Ground-state bootstrap of two coupled Kerr oscillators and one linear mode

Bosonic modes a, b and c have, with no cut-off on the number of quanta,
  H = a†²a² − 2a†a + b†²b² − 2b†b + 4c†c + 0.25(a†b† + ab) + 0.25(b†c† + bc) + 0.25(a†c† + ac).
Bound its lowest eigenvalue E₀ on both sides.

Bounds, including derived ones, are rounded outwards (lower ones down, upper ones up). Widths, growth factors and percentages come from the printed numbers.

Means are taken in a ground state, averaged over (a, b, c) → (−a, −b, −c), (a, b) → (b, a) and complex conjugation, so they are real. The equations of motion are
  [a, H] = 2a†a² − 2a + 0.25b† + 0.25c†
  [b, H] = 2b†b² + 0.25a† − 2b + 0.25c†
  [c, H] = 0.25a† + 0.25b† + 4c
Stationarity, ⟨[O, H]⟩ = 0, gives
  O = a²: 4⟨a†a³⟩ − 2⟨a²⟩ + 0.5⟨b†a⟩ + 0.5⟨c†a⟩ = 0
  O = ab: 2⟨a†a²b⟩ + 2⟨b†ab²⟩ + 0.25⟨a†a⟩ − 4⟨ab⟩ + 0.25⟨c†a⟩ + 0.25⟨b†b⟩ + 0.25⟨c†b⟩ + 0.25 = 0
  O = c²: 0.5⟨c†a⟩ + 0.5⟨c†b⟩ + 8⟨c²⟩ = 0
  O = bc: 2⟨b†b²c⟩ + 0.25⟨b†a⟩ + 0.25⟨c†a⟩ + 0.25⟨b†b⟩ + 2⟨bc⟩ + 0.25⟨c†c⟩ + 0.25 = 0
  O = ac: 2⟨a†a²c⟩ + 0.25⟨a†a⟩ + 0.25⟨b†a⟩ + 2⟨ac⟩ + 0.25⟨c†b⟩ + 0.25⟨c†c⟩ + 0.25 = 0
No operator lowers the ground energy, so ⟨O†[H, O]⟩ ≥ 0:
  O = a: −2⟨a†²a²⟩ + 2⟨a†a⟩ − 0.25⟨ab⟩ − 0.25⟨ac⟩ ≥ 0
  O = a†: 2⟨a†²a²⟩ + 2⟨a†a⟩ + 0.25⟨ab⟩ + 0.25⟨ac⟩ − 2 ≥ 0
  O = c: −0.25⟨ac⟩ − 0.25⟨bc⟩ − 4⟨c†c⟩ ≥ 0
  O = c†: 0.25⟨ac⟩ + 0.25⟨bc⟩ + 4⟨c†c⟩ + 4 ≥ 0
  O = a†a: −0.25⟨ab⟩ − 0.25⟨ac⟩ ≥ 0
  O = a†b: 2⟨a†²b†a²b⟩ − 2⟨a†b†²ab²⟩ − 0.25⟨a†a²b⟩ + 4⟨a†b†ab⟩ − 0.25⟨a†abc⟩ + 0.25⟨b†ab²⟩ + 0.25⟨b†abc⟩ − 2⟨b†²b²⟩ − 0.5⟨ab⟩ − 0.25⟨bc⟩ ≥ 0

For a short certificate, H equals −5.5 + Σ v†Gv, where the positive pivots of G's Gaussian elimination show that it is a sum of squares:
  v = (ab, b†b, a†a, 1), G = [0.14, 0, 0, 0.2338; 0, 1, −0.07, −1.5255; 0, −0.07, 1, −1.5255; 0.2338, −1.5255, −1.5255, 5.452], pivots ≈ 0.14, 1.0, 1.0, 0.057
    v†Gv = a†²a² + b†²b² − 2.051a†a + 0.2338(a†b† + ab) − 2.051b†b + 5.452
  v = (c, b, a, b†, a†), G = [4, 0, 0, 0.25, 0.25; 0, 0.027, −0.015, 0, 0.0081; 0, −0.015, 0.027, 0.0081, 0; 0.25, 0, 0.0081, 0.024, 0.015; 0.25, 0.0081, 0, 0.015, 0.024], pivots ≈ 4.0, 0.027, 0.019, 0.0049, 0.0035
    v†Gv = 0.051a†a + 0.0162(a†b† + ab) + 0.25(a†c† + ac) + 0.051b†b + 0.25(b†c† + bc) + 4c†c + 0.048
So E₀ ≥ −5.5. With squares only, the optimum has ⟨(a†a − 1)(a†a − 2)⟩ = −0.15, which no whole number of quanta allows. Imposing the sign of such products, near the mean numbers that diagonalization gives for the Kerr modes and their total, closes 36% of its distance from the best upper bound found below.

By themselves, squares O†O with O above weight 2 add nothing, since their leading terms can't cancel. They count in the rows that impose both ⟨O†O⟩ ≥ 0 and ⟨O†[H, O]⟩ ≥ 0, which do not use the products. The weights are 1 for a and b and 2 for c. The table has the least and greatest ⟨H⟩ that the constraints allow, for all O up to a weight, from exactly checked semidefinite duals. The width between them is relative to 2.04, the best upper bound's gain over the best coherent state, whose energy is about −2.602.

constraints | free moments | lower | upper | width | seconds
squares only | 19 | −4.896 | none | — | 0.04
squares and such products | 19 | −4.804 | none | — | 0.09
both, weight 2 | 28 | −4.896 | −1.27 | 1.8 | 0.1
both, weight 3 | 84 | −4.82 | −4.18 | 0.31 | 0.8
both, weight 4 | 201 | −4.637819 | −4.41 | 0.11 | 13

A trial state with 18 oscillator states a mode gives E₀ ≤ −4.637749. With constraints left out at weight 3, each bound's distance from the opposite end of the best interval, [−4.637819, −4.637749], grows by the factor in brackets:

restriction | lower | upper
O above weight 2 only annihilates | −4.90 (×1.4) | −1.27 (×7.4)
O above weight 2 has at most one creation operator | −4.85 (×1.2) | −1.31 (×7.3)
no O above weight 2 mixes modes | −4.892 (×1.4) | −3.79 (×1.9)
⟨O†[H, O]⟩ ≥ 0 only to weight 2, stationarity kept | −4.85 (×1.2) | −1.31 (×7.3)
⟨O†O⟩ only to weight 2 | −4.86 (×1.2) | −4.13 (×1.1)

With ⟨H⟩ at most the trial state's energy, the constraints bound other means, beside uncertified values.

mean of | certified at weight 3 | an optimum with squares only
a†a | [1.32, 1.76] | 1.58
c†c | [0.0122, 0.0186] | 0.021
a†²a² | [0.56, 1.51] | 1.01
a†² + a² | [−0.51, 0.32] | −0.070
a†b + b†a | [−0.1, 1.3] | 0.13
a†b† + ab | [−2.7, −1.0] | −2.09
a†b†ab | [1.8, 3.3] | 2.59

The best coherent state, rounded to a = −1.1i, b = −1.1i and c = −0.1i, gives E₀ ≤ −2.586. On the Fock states |1, 1, 0⟩, |1, 2, 1⟩, |2, 1, 1⟩, |2, 2, 0⟩, |3, 3, 0⟩,
  H = [−4, 0.25√2, 0.25√2, 0.5, 0; 0.25√2, 0, 0, 0, 0; 0.25√2, 0, 0, 0, 0; 0.5, 0, 0, −4, 0.75; 0, 0, 0, 0.75, 0],
and the vector (−0.93, 0.07, 0.07, 1, −0.16) gives E₀ ≤ −4.589. The ratio ⟨a†²a²⟩/⟨a†a⟩² is in [0.18, 0.87], so the number distribution is narrower than Poisson's.